Ising model on the rectangular lattice, with J₁, J₂, J₃, J₆, J₇ and h

The infinite rectangular lattice consists of the integer points (x, y), with metric R² = x² + 2y². Each site has a spin σ = ±1, and H = Σ J σᵢσⱼ − Σ h σᵢ, counting each pair once, with couplings labelled by symmetry class.

class | R² | example | pairs per site
1 | 1 | (0,0) to (1,0) | 1
2 | 2 | (0,0) to (0,1) | 1
3 | 3 | (0,0) to (1,1) | 2
6 | 8 | (0,0) to (0,2) | 1
7 | 9 | (0,0) to (1,2) | 2

Bound the ground-state energy per site, E₀, for (J₁, J₂, J₃, J₆, J₇, h) = (4, 1, −2, 1, −1, 2), (6, −1, 2, 6, 5, 40), (3, 2, 1, −1, −1, 9), (5, 2, 2, 1, 1, 20), (5, 3, 1, 1, 1, 17), (4, 2, 1, 1, 1, 17), (−5, 1, −2, 1, 1, 1), (−3, −1, 2, 1, −1, 1) and (−5, 3, 1, 1, 1, 4).

With spatial averages M = ⟨σ⟩ and C = ⟨σᵢσⱼ⟩, the energy per site is E = J₁C₁ + J₂C₂ + 2J₃C₃ + J₆C₆ + 2J₇C₇ − hM. An inequality that holds in every state of a small cluster can be averaged over all the cluster's symmetry images. That makes it a linear constraint on these moments in any configuration, periodic or not. Below, a, b, c, … are the values on a cluster's sites, in order, and brackets give the classes of their pairs. Each step adds a constraint that the last optimum violates, and minimizes E again. The steps were picked from a wider search, with the final certificate known.

For (4, 1, −2, 1, −1, 2), E = −2M + 4C₁ + C₂ − 4C₃ + C₆ − 2C₇. Term by term, E ≥ −14 at the moments (M, C₁, C₂, C₃, C₆, C₇) = (1, −1, −1, 1, −1, 1).
On the pair a (0,0), b (1,0) [in class 1], L₁ = ⟨(1−a)(1−b)⟩ = 1 − 2M + C₁ ≥ 0. It was −2 at the last optimum; now linear programming gives E ≥ −12 at (0, −1, −1, 1, −1, 1).
On the triangle a (0,0), b (0,1), c (1,2) [ab in class 2; bc in 3; ac in 7], ⟨(a+b−c)²⟩ = 3 + 2C₂ − 2C₃ − 2C₇ ≥ 1, as the sum is odd, so L₂ = 1 + C₂ − C₃ − C₇ ≥ 0. It was −2; now E ≥ −10 at (0, −1, 1, 1, −1, 1).
On (0,0), (1,0), (0,1) [ab in 1; ac in 2; bc in 3], (a+b−c)² ≥ 1 gives L₃ = 1 + C₁ − C₂ − C₃ ≥ 0. It was −2; now E ≥ −8 at (0, −1, −1, 1, −1, −1).
On (0,0), (1,0), (0,2) [ab in 1; ac in 6; bc in 7], (a+b+c)² ≥ 1 gives L₄ = 1 + C₁ + C₆ + C₇ ≥ 0. It was −2; now E ≥ −7 at (0, −1, 0, 0, −1, 1).
The certificate is E + 7 = L₁ + (5/2)L₂ + (3/2)L₃ + (1/2)L₄ + (1 + C₁) + (1/2)(1 + C₆), in which no term is negative. From above, a search of periodic cells suggests σ = −1 only where 2x + y ≡ 0, 1 mod 4 (4-site cell). Per cell 4 of 4, 2 of 4, 4 of 8, 4 of 4 and 0 of 8 pairs are antiparallel, which matches the optimum, so E₀ = −7.
Relative to the ordering energy (a uniformly random configuration’s energy minus this one’s), 7, the gap went 100%, 71%, 43%, 14%, 0, and dropping one constraint reopens it to 29% (L₁), 71% (L₂), 43% (L₃) or 14% (L₄). For general couplings the multipliers are h/2 on L₁, (J₂ − 2J₃)/2 on L₂, (−J₂ − 2J₃)/2 on L₃, (J₂ − 2J₃ + 4J₇)/2 on L₄, (2J₁ + 4J₃ − 4J₇ − h)/2 on (1 + C₁) and (2J₃ + 2J₆ − J₂ − 4J₇)/2 on (1 + C₆). Varying J₆ alone, the proof holds for J₆ ≥ 1/2. Below 1/2 the structure is beaten by σ = −1 only where x + y ≡ 0 mod 2 (2-site cell), with moments (0, −1, −1, 1, 1, −1).

For (6, −1, 2, 6, 5, 40), E = −40M + 6C₁ − C₂ + 4C₃ + 6C₆ + 10C₇. With L₁ to L₄, E ≥ −55 at (1, 1, 1, −1, −1, −1).
On (0,0), (1,2) [in class 7], L₅ = ⟨(1−a)(1−b)⟩ = 1 − 2M + C₇ ≥ 0. It was −2; now E ≥ −35 at (1, 1, 1, −1, −1, 1).
On (0,0), (0,2) [in class 6], L₆ = ⟨(1−a)(1−b)⟩ = 1 − 2M + C₆ ≥ 0. It was −2; now E ≥ −77/3 at (1/3, −1/3, 1, −1, −1/3, −1/3).
On (0,0), (1,1) [in class 3], L₇ = ⟨(1−a)(1−b)⟩ = 1 − 2M + C₃ ≥ 0. It was −2/3; now E ≥ −23 at (1/3, −1/3, 1, −1/3, −1/3, −1/3).
On (0,0), (0,1), (0,2) [ab, bc in 2; ac in 6], (a−b+c)² ≥ 1 gives L₈ = 1 − 2C₂ + C₆ ≥ 0. It was −4/3; now E ≥ −67/3 at (1/3, −1/3, 1/3, −1/3, −1/3, −1/3).
On the rectangle a (0,0), b (1,0), c (0,2), d (1,2) [ab, cd in 1; ac, bd in 6; ad, bc in 7], ⟨(a+b+c+d−1)²⟩ = 5 − 8M + 4C₁ + 4C₆ + 4C₇ ≥ 1, so L₉ = 1 − 2M + C₁ + C₆ + C₇ ≥ 0. It was −2/3; now E ≥ −41/2 at (1/2, 0, 1/2, 0, 0, 0).
The certificate is E + 41/2 = (13/4)L₁ + (29/4)L₅ + (11/4)L₆ + 4L₇ + (1/2)L₈ + (11/4)L₉. Take σ = −1 only where 4x + y ≡ 0, 1 mod 8 (8-site cell). Per cell 4 of 8, 2 of 8, 8 of 16, 4 of 8 and 8 of 16 pairs are antiparallel, which matches the optimum, so E₀ = −41/2.
Relative to the ordering energy, 41/2, the gap went 168%, 71%, 25%, 12%, 8.9%, 0, and dropping one constraint reopens it to 12% (L₁), 71% (L₅), 16% (L₆), 20% (L₇), 2.4% (L₈) or 8.9% (L₉). The simpler choice of σ = −1 only where 3x + y ≡ 0 mod 6 (6-site cell) has moments (2/3, 1/3, 1/3, 1/3, 1/3, 1/3), so the certificate's nonzero terms are L₈ = 2/3 and L₉ = 2/3, and it lies (1/2)·(2/3) + (11/4)·(2/3) = 13/6 above the lower bound.

For (3, 2, 1, −1, −1, 9), E = −9M + 3C₁ + 2C₂ + 2C₃ − C₆ − 2C₇. With L₁ to L₉, E ≥ −10 at (0, −1, −1, −1, 1, 1).
On the sites of L₄, (a+b−c)² ≥ 1 gives L₁₀ = 1 + C₁ − C₆ − C₇ ≥ 0. It was −2; now E ≥ −8 at (0, −1, −1, −1, −1, 1).
On the sites of L₃, (a+b+c)² ≥ 1 gives L₁₁ = 1 + C₁ + C₂ + C₃ ≥ 0. It was −2; now E ≥ −15/2 at (1/2, 0, −1, 0, 1, 0).
On (0,0), (0,1) [in class 2], L₁₂ = ⟨(1−a)(1−b)⟩ = 1 − 2M + C₂ ≥ 0. It was −1; now E ≥ −7 at (1/3, −1/3, −1/3, −1/3, −1/3, 1).
On the rectangle a (0,0), b (1,0), c (0,1), d (1,1) [ab, cd in 1; ac, bd in 2; ad, bc in 3], ⟨(a+b+c+d−1)²⟩ = 5 − 8M + 4C₁ + 4C₂ + 4C₃ ≥ 1, so L₁₃ = 1 − 2M + C₁ + C₂ + C₃ ≥ 0. It was −2/3; now E ≥ −13/2 at (1/2, 0, 0, 0, 0, 1).
The certificate is E + 13/2 = (5/4)L₁ + L₂ + (9/4)L₇ + L₁₀ + (1/4)L₁₂ + (3/4)L₁₃. Take σ = −1 only where 2x + y ≡ 0 mod 4 (4-site cell). Per cell 2 of 4, 2 of 4, 4 of 8, 2 of 4 and 0 of 8 pairs are antiparallel, which matches the optimum, so E₀ = −13/2.
Relative to the ordering energy, 13/2, the gap went 54%, 23%, 15%, 7.7%, 0, and dropping one constraint reopens it to 2.6% (L₁), 38% (L₇), 15% (L₁₀), 2.6% (L₁₂) or 7.7% (L₁₃). Dropping just L₂ costs nothing. For general couplings the multipliers are (2J₁ − 2J₂ − 4J₃ + 2J₆ + h)/4 on L₁, J₆ − 2J₇ on L₂, (4J₃ + 2J₆ + h − 2J₁ − 2J₂ − 8J₇)/4 on L₇, −J₆ on L₁₀, (2J₂ + 8J₇ + h − 2J₁ − 4J₃ − 6J₆)/4 on L₁₂ and (2J₁ + 2J₂ + 4J₃ + 2J₆ − h)/4 on L₁₃. Varying h alone, the proof holds for 8 ≤ h ≤ 12. Above 12 the structure is beaten by σ = +1 everywhere, with moments (1, 1, 1, 1, 1, 1).

For (5, 2, 2, 1, 1, 20), E = −20M + 5C₁ + 2C₂ + 4C₃ + C₆ + 2C₇. With L₁ to L₁₃, E ≥ −10 at (1/2, 0, 0, 0, 0, 0).
On a (0,0), b (1,0), c (0,1), d (1,1), e (0,2) [ab, cd in 1; ac, bd, ce in 2; ad, bc, de in 3; ae in 6; be in 7], ⟨(a+b+c+d+e−2)²⟩ = 9 − 20M + 4C₁ + 6C₂ + 6C₃ + 2C₆ + 2C₇ ≥ 1, so L₁₄ = 4 − 10M + 2C₁ + 3C₂ + 3C₃ + C₆ + C₇ ≥ 0. It was −1; now E ≥ −28/3 at (1/2, 0, 1/3, 0, 0, 0).
The certificate is E + 28/3 = (10/3)L₁ + L₅ + 2L₇ + (1/3)L₉ + (2/3)L₁₄. Take σ = −1 only where 3x + 2y ≡ 0, 2 mod 6 (6-site cell). Per cell 4 of 6, 2 of 6, 8 of 12, 2 of 6 and 8 of 12 pairs are antiparallel, and the moments are (1/3, −1/3, 1/3, −1/3, 1/3, −1/3), so E₀ = −28/3.
Relative to the ordering energy, 28/3, the gap went 7.1%, 0, and dropping one constraint reopens it to 19% (L₁), 14% (L₅), 21% (L₇), 1.8% (L₉) or 7.1% (L₁₄). The simpler choice of σ = −1 only at (0,0), with periods (2,0), (0,2) (4-site cell) has moments (1/2, 0, 0, 0, 1, 0), so the certificate's nonzero term is L₉ = 1, and it lies (1/3)·1 = 1/3 above the lower bound.

For (5, 3, 1, 1, 1, 17), E = −17M + 5C₁ + 3C₂ + 2C₃ + C₆ + 2C₇. With L₁ to L₁₄, E ≥ −8 at (1/3, −1/3, −1/3, 1/3, 1/3, −1/3).
The certificate is E + 8 = 3L₁ + L₅ + (1/2)L₉ + L₁₂ + (1/2)L₁₃ + (1/2)L₁₄. Take σ = −1 only where 3x + y ≡ 0, 2 mod 6 (6-site cell). Per cell 4 of 6, 4 of 6, 4 of 12, 2 of 6 and 8 of 12 pairs are antiparallel, which matches the optimum, so E₀ = −8.
Relative to the ordering energy, 8, dropping one constraint reopens the gap to 19% (L₁), 13% (L₅), 3.1% (L₉), 4.2% (L₁₂), 2.1% (L₁₃) or 6.3% (L₁₄). As C₇ = −1/3 − (2/3)L₁ + L₅ + (1/3)L₉ + L₁₃ − (1/3)L₁₄, any configuration within ε of E₀ has −1/3 − (2/3)ε ≤ C₇ ≤ −1/3 + 2ε.

For (4, 2, 1, 1, 1, 17), E = −17M + 4C₁ + 2C₂ + 2C₃ + C₆ + 2C₇. With L₁ to L₁₄, E ≥ −8 at (3/5, 1/5, 1/5, 1/5, 1/5, 1/5).
On a (0,0), b (1,0), c (0,1), d (1,1), e (0,2), f (1,2) [ab, cd, ef in 1; ac, bd, ce, df in 2; ad, bc, cf, de in 3; ae, bf in 6; af, be in 7], ⟨(a+b+c+d+e+f−3)²⟩ = 15 − 36M + 6C₁ + 8C₂ + 8C₃ + 4C₆ + 4C₇ ≥ 1, so L₁₅ = 7 − 18M + 3C₁ + 4C₂ + 4C₃ + 2C₆ + 2C₇ ≥ 0. It was −4/5; now E ≥ −23/3 at (2/3, 1/3, 1/3, 1/3, 1/3, 1/3).
The certificate is E + 23/3 = (11/4)L₁ + (7/6)L₅ + (1/6)L₆ + (1/3)L₇ + (1/3)L₁₂ + (5/12)L₁₅. Take σ = −1 only where 3x + y ≡ 0 mod 6 (6-site cell). Per cell 2 of 6, 2 of 6, 4 of 12, 2 of 6 and 4 of 12 pairs are antiparallel, which matches the optimum, so E₀ = −23/3.
Relative to the ordering energy, 23/3, the gap went 4.3%, 0, and dropping one constraint reopens it to 16% (L₁), 30% (L₅), 1.1% (L₆), 4.3% (L₇), 1.7% (L₁₂) or 4.3% (L₁₅). As C₇ = 1/3 − (1/2)L₁ + (2/3)L₅ − (1/3)L₆ − (2/3)L₇ − (2/3)L₁₂ + (1/6)L₁₅, any configuration within ε of E₀ has 1/3 − 2ε ≤ C₇ ≤ 1/3 + (4/7)ε.

For (−5, 1, −2, 1, 1, 1), E = −M − 5C₁ + C₂ − 4C₃ + C₆ + 2C₇. With L₁ to L₁₅, E ≥ −13 at (0, 1, −1, 1, −1, −1).
On the sites of L₃, (a−b+c)² ≥ 1 gives L₁₆ = 1 − C₁ + C₂ − C₃ ≥ 0. It was −2; now E ≥ −9 at (0, 1, 1, 1, 1, −1).
On the sites of L₂, (a−b+c)² ≥ 1 gives L₁₇ = 1 − C₂ − C₃ + C₇ ≥ 0. It was −2; now E ≥ −8 at (0, 1, 0, 0, −1, −1).
The certificate is E + 8 = (1/2)L₅ + L₈ + (7/2)L₁₆ + (1/2)L₁₇ + (3/2)(1 − C₁) + (1 + C₇). Take σ = −1 only where y ≡ 0, 1 mod 4 (4-site cell). Per cell 0 of 4, 2 of 4, 4 of 8, 4 of 4 and 8 of 8 pairs are antiparallel, which matches the optimum, so E₀ = −8.
Relative to the ordering energy, 8, the gap went 63%, 13%, 0, and dropping one constraint reopens it to 63% (L₁₆) or 13% (L₁₇). Dropping just L₅ or L₈ costs nothing. For general couplings the multipliers are h/2 on L₅, J₆ on L₈, (J₂ − 2J₃ + 2J₆)/2 on L₁₆, (−J₂ − 2J₃ − 2J₆)/2 on L₁₇, (2J₃ − 2J₁ − J₂ − 2J₆)/2 on (1 − C₁) and (J₂ + 2J₃ + 2J₆ + 4J₇ − h)/2 on (1 + C₇). Varying h alone, the proof holds for 0 ≤ h ≤ 3. Above 3 the structure is beaten by σ = +1 everywhere, with moments (1, 1, 1, 1, 1, 1).

For (−3, −1, 2, 1, −1, 1), E = −M − 3C₁ − C₂ + 4C₃ + C₆ − 2C₇. With L₁ to L₁₇, E ≥ −10 at (0, 1, 0, −1, −1, 1).
On the sites of L₃, (b+c−a)² ≥ 1 gives L₁₈ = 1 − C₁ − C₂ + C₃ ≥ 0. It was −1; now E ≥ −9 at (0, 1, −1, −1, −1, 1).
On the sites of L₈, (a+b+c)² ≥ 1 gives L₁₉ = 1 + 2C₂ + C₆ ≥ 0. It was −2; now E ≥ −7 at (0, 1, −1, −1, 1, 1).
The certificate is E + 7 = (1/2)L₇ + 3L₁₈ + L₁₉ + (1/2)(1 + C₃) + 2(1 − C₇). Take σ = −1 only where y ≡ 0 mod 2 (2-site cell). Per cell 0 of 2, 2 of 2, 4 of 4, 0 of 2 and 0 of 4 pairs are antiparallel, which matches the optimum, so E₀ = −7.
Relative to the ordering energy, 7, the gap went 43%, 29%, 0, and dropping one constraint reopens it to 43% (L₁₈) or 29% (L₁₉). Dropping just L₇ costs nothing. The simpler choice of σ = +1 everywhere has moments (1, 1, 1, 1, 1, 1), so the certificate's nonzero terms are L₁₉ = 4 and 1 + C₃ = 2, and it lies 4 + (1/2)·2 = 5 above the lower bound.

For (−5, 3, 1, 1, 1, 4), E = −4M − 5C₁ + 3C₂ + 2C₃ + C₆ + 2C₇. With L₁ to L₁₉, E ≥ −11 at (0, 1, −1, −1, 1, −1).
On the sites of L₂, (a+b+c)² ≥ 1 gives L₂₀ = 1 + C₂ + C₃ + C₇ ≥ 0. It was −2; now E ≥ −9 at (1/3, 1, −1/3, −1/3, −1/3, −1/3).
The certificate is E + 9 = L₅ + L₇ + L₁₉ + L₂₀ + 5(1 − C₁). Take σ = −1 only where y ≡ 0 mod 3 (3-site cell). Per cell 0 of 3, 2 of 3, 4 of 6, 2 of 3 and 4 of 6 pairs are antiparallel, which matches the optimum, so E₀ = −9.
Relative to the ordering energy, 9, the gap went 22%, 0, and dropping one constraint reopens it to 22% (L₂₀). Dropping just L₅, L₇ or L₁₉ costs nothing. For general couplings the multipliers are (4J₆ + 8J₇ + h − 2J₂ − 4J₃)/6 on L₅, (8J₃ + 4J₆ + h − 2J₂ − 4J₇)/6 on L₇, (4J₂ − 4J₃ − 8J₆ − 4J₇ + h)/6 on L₁₂, J₆ on L₁₉, (2J₂ + 4J₃ − 4J₆ + 4J₇ − h)/6 on L₂₀ and −J₁ on (1 − C₁). Varying J₆ alone, the proof holds for 0 ≤ J₆ ≤ 1.

The searches whose results were kept took 0.5 s.